Bottom of the lowest band, from local energies, in an orthorhombic lattice with space group Pbcn

A particle in the infinite continuum has H = −∇² + V, where

V = 4 C₁ − 6 C₂ − 4 C₃
C₁ = cos x cos y
C₂ = cos x sin y sin z
C₃ = sin x sin 2z

The coordinates are the phases bᵢ·r of the cell's reciprocal basis, so ∇² = ∂x² + 1.5∂y² + 0.5∂z², with energies in units of ħ²b₁²/2m. Reciprocal vectors G = (h, j, l) have integer entries, and |G|² = h² + 1.5j² + 0.5l². Bound the least energy E₀, which is measured from V's mean.

Bounds and percentage ranges are rounded outwards (lower limits down, upper ones up). Percentages come from the printed numbers.

Term by term V ≥ −(4×1 + 6×1 + 4×1) = −14, and subdividing the cell proves V ≥ v = −7.43. To improve on E₀ ≥ −7.43, write H = (∇ + ∇S)†·(∇ + ∇S) + ε, with S real and periodic. Here ε = V + ∇²S − |∇S|² is the local energy of exp(−S). The first term is nonnegative and annihilates exp(−S), so min ε ≤ E₀ ≤ max ε (Barta).

Build S from C₁, C₂ and C₃. Each symmetrized wave C below has −∇²C = tC, so its coefficient in ∇Cᵢ·∇Cⱼ is that in CᵢCⱼ times (tᵢ + tⱼ − t)/2.

wave | t | size at most
C₁ | 2.5 | 1
C₂ | 3 | 1
C₃ | 3 | 1
C₄ = cos 2z | 2 | 1
C₅ = cos 2x | 4 | 1
C₆ = sin 2x sin y cos z | 6 | 1
C₇ = cos 2x cos 2z | 6 | 1
C₈ = cos 2y | 6 | 1
C₉ = sin 2y sin z | 6.5 | 1
C₁₀ = sin 2x cos y sin 2z | 7.5 | 1
C₁₁ = cos 2y cos 2z | 8 | 1
C₁₂ = cos 4z | 8 | 1
C₁₃ = cos 2x cos 2y | 10 | 1
C₁₄ = sin 2x sin y cos 3z | 10 | 1
C₁₅ = cos 2x sin 2y sin z | 10.5 | 1
C₁₆ = cos 2x cos 2y cos 2z | 12 | 1
C₁₇ = cos 2x cos 4z | 12 | 1

C₁² = 1/4 + (1/4) C₅ + (1/4) C₈ + (1/4) C₁₃, so |∇C₁|² = 5/8 + (1/8) C₅ − (1/8) C₈ − (5/8) C₁₃
C₁C₂ = (1/4) C₉ + (1/4) C₁₅, so ∇C₁·∇C₂ = −(1/8) C₉ − (5/8) C₁₅
C₁C₃ = (1/2) C₁₀, so ∇C₁·∇C₃ = −(1/2) C₁₀
C₂² = 1/8 − (1/8) C₄ + (1/8) C₅ − (1/8) C₇ − (1/8) C₈ + (1/8) C₁₁ − (1/8) C₁₃ + (1/8) C₁₆, so |∇C₂|² = 3/8 − (1/4) C₄ + (1/8) C₅ − (1/8) C₁₁ + (1/4) C₁₃ − (3/8) C₁₆
C₂C₃ = (1/4) C₆ − (1/4) C₁₄, so ∇C₂·∇C₃ = (1/2) C₁₄
C₃² = 1/4 − (1/4) C₅ − (1/4) C₁₂ + (1/4) C₁₇, so |∇C₃|² = 3/4 − (1/4) C₅ + (1/4) C₁₂ − (3/4) C₁₇

For S = s₁C₁ + s₂C₂ + s₃C₃, ε has mean −0.625 s₁² − 0.375 s₂² − 0.75 s₃², and its terms include C₁ times 4 − 2.5 s₁, C₂ times −6 − 3 s₂ and C₃ times −4 − 3 s₃.

The coefficients 1.6, −2 and −4/3 would make ∇²S cancel V. Tuned for a term-by-term estimate, S = 0.45 C₁ − 0.71 C₂ − 0.59 C₃ gives
ε = −0.576675 + 2.875 C₁ − 3.87 C₂ − 2.23 C₃ + 0.126025 C₄ − 0.0013 C₅ + 0.0253125 C₈ − 0.079875 C₉ − 0.2655 C₁₀ + 0.0630125 C₁₁ − 0.087025 C₁₂ + 0.0005375 C₁₃ − 0.4189 C₁₄ − 0.399375 C₁₅ + 0.1890375 C₁₆ + 0.261075 C₁₇.
The waves add up to at most 10.892 in size, so E₀ ≥ −11.47, which is no better than v.

Tuned for the true minimum, S = 0.75 C₁ − C₂ − 0.67 C₃ gives
ε = −1.0632375 + 2.125 C₁ − 3 C₂ − 1.99 C₃ + 0.25 C₄ − 0.0830875 C₅ + 0.0703125 C₈ − 0.1875 C₉ − 0.5025 C₁₀ + 0.125 C₁₁ − 0.112225 C₁₂ + 0.1015625 C₁₃ − 0.67 C₁₄ − 0.9375 C₁₅ + 0.375 C₁₆ + 0.336675 C₁₇.
At (0, π/2, π/2), ε ≈ −3.84, and subdivision proves −3.94 ≤ ε ≤ 3.8 everywhere.

Since min ε is concave in S, it can be maximized numerically, and then proved by subdivision. The listed waves join S in order of their terms' sizes in the last ε above. The shortfall is measured from the upper end of −3.006 ≤ E₀ ≤ −3.005, which Ritz's method and a Schur complement give in 547 fully symmetric functions (the ground state is positive, so it has that symmetry).

waves in S | rounded coefficients of C₁, C₂, C₃ | E₀ ≥ | relative shortfall | time
C₁, C₂ and C₃ | 0.75, −1.1, −0.67 | −3.87 | 29% | 0.3 s
+ C₁₄, C₁₅ | 0.98, −1.3, −0.72 | −3.62 | 20% | 1.8 s
+ C₁₀, C₁₆, C₁₇ | 0.98, −1.3, −0.74 | −3.52 | 17% | 0.6 s
+ C₄, C₉, C₁₁, C₁₂, C₁₃ | 0.99, −1.3, −0.82 | −3.39 | 13% | 0.8 s
+ C₅, C₆, C₇, C₈ | 0.99, −1.4, −0.80 | −3.29 | 9.5% | 0.8 s
+ 17 more from the previous row's ε | 1.1, −1.5, −0.86 | −3.15 | 4.8% | 1.5 s

The dual of the first row minimizes the energy over densities subject only to the uncertainty relation ⟨−∇²⟩ ≥ (25/16) ⟨C₁⟩²/⟨5/8 + (1/8) C₅ − (1/8) C₈ − (5/8) C₁₃⟩ and those for other mixtures of C₁, C₂ and C₃. These means are uncertified:

mean of | relaxed density | ground state
C₁ | −0.36 | −0.38
C₂ | 0.40 | 0.36
C₃ | 0.34 | 0.24
−∇² | 1.3 | 1.7

Second-order perturbation theory gives −4²×(1/4)/2.5 − 6²×(1/8)/3 − 4²×(1/4)/3 ≈ −4.433, which is provably too low, by 47% to 48% of |E₀|.